The Hartree–Fock weight in HPP, from energy moments

HPP lies in the yz plane, with z pointing from P to P′ and H on the +y side. It has P–H = 1.44 Å, P–P′ = 2.01 Å and ∠HPP′ = 98°. Ĥ is the Coulomb Hamiltonian of 9 electrons (22 more are frozen) in 8 orbitals: 10a′² 11a′² 12a′² 3a″² 13a′¹ of Hartree–Fock (ROHF) in cc-pVDZ, and the 3 virtual combinations closest to the STO-3G space. Its rounded integrals define a finite-basis problem, not the continuum one. Energies are in mEh, with totals counted from E(ROHF) = −682.016 Eh. The spin-averaged Fock levels are 10a′ −669 (48% on P′), 11a′ −482 (48% on P), 12a′ −393 (58% on P), 3a″ −357 (51% on P), 13a′ −156 (94% on P′), 4a″ 108 (51% on P′), 14a′ 382 (55% on P) and 15a′ 432 (51% on P). Percentages are uncertified weights of orbitals on atoms and, below, of vectors in excitations i → a of the ROHF determinant (only the largest are listed).

ψ is the lowest of 1204 ²A′ states (in Cs), with energy E₀. Bound w = |⟨Φ|ψ⟩|², for the ROHF determinant Φ, from its Lanczos coefficients a_k (diagonal) and b_k, which encode its energy moments, and a sharp floor under the second level. Bounds are rounded outwards. Widths are taken from the printed bounds; other table entries, intermediate steps and diagnostics use unrounded values.

As exceptions, (V/D)², the share of the variance and the share of the slack come from the printed numbers.

The second ²A′ level (86% 12a′ → 13a′), rounded down, is β = 55. A verified Cholesky factorization of Ĥ − β plus a rank-one term proves that only ψ lies below it (this step needs the whole matrix, and is not timed below). So w is Φ's whole weight below 55. These are the heaviest excitations in ψ, each with the norm V and mean energy D of its part of ĤΦ, and the first-order weight (V/D)² (all uncertified):
excitation | coupling V | energy D | (V/D)² | weight in ψ
3a″² → 4a″² | 100 | 461 | 0.047 | 0.026
3a″ → 4a″ | 13 | 141 | 0.0085 | 0.0061
12a′ 3a″ → 4a″ 14a′ | 92 | 843 | 0.012 | 0.0060
12a′ 3a″ → 4a″ 15a′ | 68 | 871 | 0.0061 | 0.0030
11a′ 3a″ → 13a′ 4a″ | 32 | 581 | 0.0030 | 0.0020

Their V² make up 39% of the variance, b₁² = 248.27². With a₁ = 0, Cantelli's inequality gives w ≥ 55²/(55² + 248.27²) ≈ 0.046. Next, a₂ = 1118.60, so the Ritz values are 559.3 ∓ √(559.3² + 248.27²) = −52.63 and 1171.23. As E₀ is below the first, averaging (Ĥ − 1171.23)² in Φ gives w ≤ (248.27² + 1171.23²)/1223.86² ≈ 0.957 (Gauss). For the other side, the pivots of the Lanczos matrix minus β start from d₁ = −55, with d₂ = 1118.60 − 55 + 248.27²/55 = 2184.3. Closing the chain with a* = β + b₂²/d₂ = 55 + 469.52²/2184.3 = 155.9 makes β an eigenvalue, with the levels −129.5, 55 and 1349.1 (Gauss–Radau) and the lowest eigenvector (1, −0.5217, 0.8582). No spectrum with these moments has less weight below β (Chebyshev–Markov–Stieltjes), so w ≥ 1/(1 + 0.5217² + 0.8582²) ≈ 0.497.

Repeating this for 10 steps (5 ms to find a_k and b_k), the lowest levels also enclose E₀ (Lehmann, Ritz). The last column uses the uncertified w = 0.92359:
k | a_k | b_k | d_k | a* | E₀ ≥ | E₀ ≤ | w ≥ | w ≤ | width/(1 − w)
1 | 0 | 248 | −55 | −1066 | −1120.8 | 0 | 0.046 | 1 | 12
2 | 1119 | 470 | 2184 | 156 | −129.6 | −52.6 | 0.497 | 0.957 | 6.0
3 | 1666 | 818 | 1510 | 498 | −76.0 | −58.7 | 0.780 | 0.944 | 2.1
4 | 1811 | 1014 | 1312 | 839 | −67.0 | −60.5 | 0.862 | 0.937 | 0.98
5 | 2197 | 1047 | 1358 | 863 | −64.1 | −61.3 | 0.896 | 0.932 | 0.47
6 | 2250 | 1113 | 1388 | 947 | −63.0 | −61.7 | 0.911 | 0.930 | 0.25
7 | 2149 | 1039 | 1202 | 953 | −62.49 | −61.93 | 0.9175 | 0.9273 | 0.13
8 | 2050 | 1166 | 1097 | 1294 | −62.35 | −62.04 | 0.9200 | 0.9260 | 0.079
9 | 2468 | 1170 | 1173 | 1221 | −62.28 | −62.11 | 0.9213 | 0.9249 | 0.047
10 | 2469 | 1005 | 1247 | 865 | −62.229 | −62.153 | 0.9222 | 0.9242 | 0.026

At k = 3, 88% of the slack is in the lower bound, whose spectrum puts 0.17 at 55. The true second level has 0.0015, and the heaviest excited levels have 0.0044 at 113 (88% 3a″ → 4a″), 0.0063 at 147 (70% 11a′ → 13a′) and 0.0049 at 399 (25% 3a″² → 4a″²), uncertified. Lowering β to −4 or −39 would leave w ≥ 0.511 or 0.114. Knowing E₀ = −62.18 would give Eckart's w ≥ 55/117.18 ≈ 0.469, and Gordon's w ≤ 1/(1 + (62.18/248.27)²) ≈ 0.941, and then [0.865, 0.933] at k = 2, [0.905, 0.928] at k = 3 and [0.9162, 0.9259] at k = 4.

Varying ∠HPP′, with new orbitals each time:
∠HPP′ | b₁ | a₂ | b₂ | β | w ≥ (Cantelli) | w at k = 2 | w later | heaviest excitation
90° | 248 | 1116 | 466 | 62 | 0.058 | [0.530, 0.957] | [0.9220, 0.9269] at k = 8 | 2.6% 3a″² → 4a″²
98° | 248 | 1119 | 470 | 55 | 0.046 | [0.497, 0.957] | [0.9213, 0.9249] at k = 9 | 2.6% 3a″² → 4a″²
120° | 252 | 1127 | 492 | 41 | 0.025 | [0.412, 0.957] | [0.9128, 0.9165] at k = 10 | 2.5% 3a″² → 4a″²
140° | 262 | 1131 | 524 | 34 | 0.016 | [0.350, 0.954] | [0.8989, 0.9039] at k = 10 | 2.3% 3a″² → 4a″²
160° | 273 | 1128 | 555 | 37 | 0.018 | [0.342, 0.951] | [0.8985, 0.9018] at k = 10 | 2.2% 3a″² → 4a″²